Anticommutation bounds for the Kitaev model on an edge-capped square

With Pauli matrices X, Y, Z on 5 sites, H is the sum of
3XᵢXⱼ on i–j = 1–4, 2–5
YᵢYⱼ on i–j = 1–2, 3–4
ZᵢZⱼ on i–j = 1–5, 2–3
Bound its lowest eigenvalue E₀.

Bounds are rounded outwards (lower ones down, upper ones up). Percentages come from the printed bounds.

The 6 terms alone give E₀ ≥ −2×3 − 4×1 = −10. If strings P anticommute in pairs, (Σ cP)² = Σ c². Split H into such groups, and add up their minima:
  3X₁X₄ + Y₃Y₄ ≥ −√10
  3X₂X₅ + Y₁Y₂ + Z₁Z₅ ≥ −√11
  Z₂Z₃ ≥ −1
So E₀ ≥ −√10 − √11 − 1 ≥ −7.479.

Halving some terms between two groups does better:
  1.5X₁X₄ + 0.5Y₁Y₂ + Z₁Z₅ ≥ −√3.5
  1.5X₁X₄ + Y₃Y₄ ≥ −√3.25
  3X₂X₅ + 0.5Y₁Y₂ + Z₂Z₃ ≥ −√10.25
So E₀ ≥ −√3.5 − √3.25 − √10.25 ≥ −6.876.

From above, take a stabilizer state with X₁X₄ = X₂X₅ = −1. The other 4 terms average 0, as each anticommutes with one of these (Y₁Y₂ with X₁X₄, Y₃Y₄ with X₁X₄, Z₁Z₅ with X₁X₄, Z₂Z₃ with X₂X₅). So E₀ ≤ −2×3 = −6.

Diagonalization certifies −6.54100 ≤ E₀ ≤ −6.54099. Relative to that upper bound, the groups are 5.1% off and the stabilizer state 8.3%. A moment bound minimizes ⟨H⟩ requiring only ⟨O†O⟩ ≥ 0, for O in the span of 1 and:
  the 15 single Paulis (6 moments after symmetry): no gain over −10
  the 6 terms, knowing only which anticommute (Lovász): E₀ ≥ −6.732, 2.9% off
  the terms, with their true products (12 moments): E₀ ≥ −6.732, 2.9% off
  + all strings on a site or bond (31 moments): E₀ ≥ −6.732, 2.9% off
  + products of touching terms (31 moments): E₀ ≥ −6.571, 0.46% off
  + products of any two terms (31 moments): E₀ ≥ −6.54100, <0.001% off

Uncertified means of each type of term:
term | Lovász | last relaxation | a ground state
XX | −0.893 | −0.907 | −0.907
YY | −0.327 | −0.285 | −0.285
ZZ | −0.361 | −0.263 | −0.263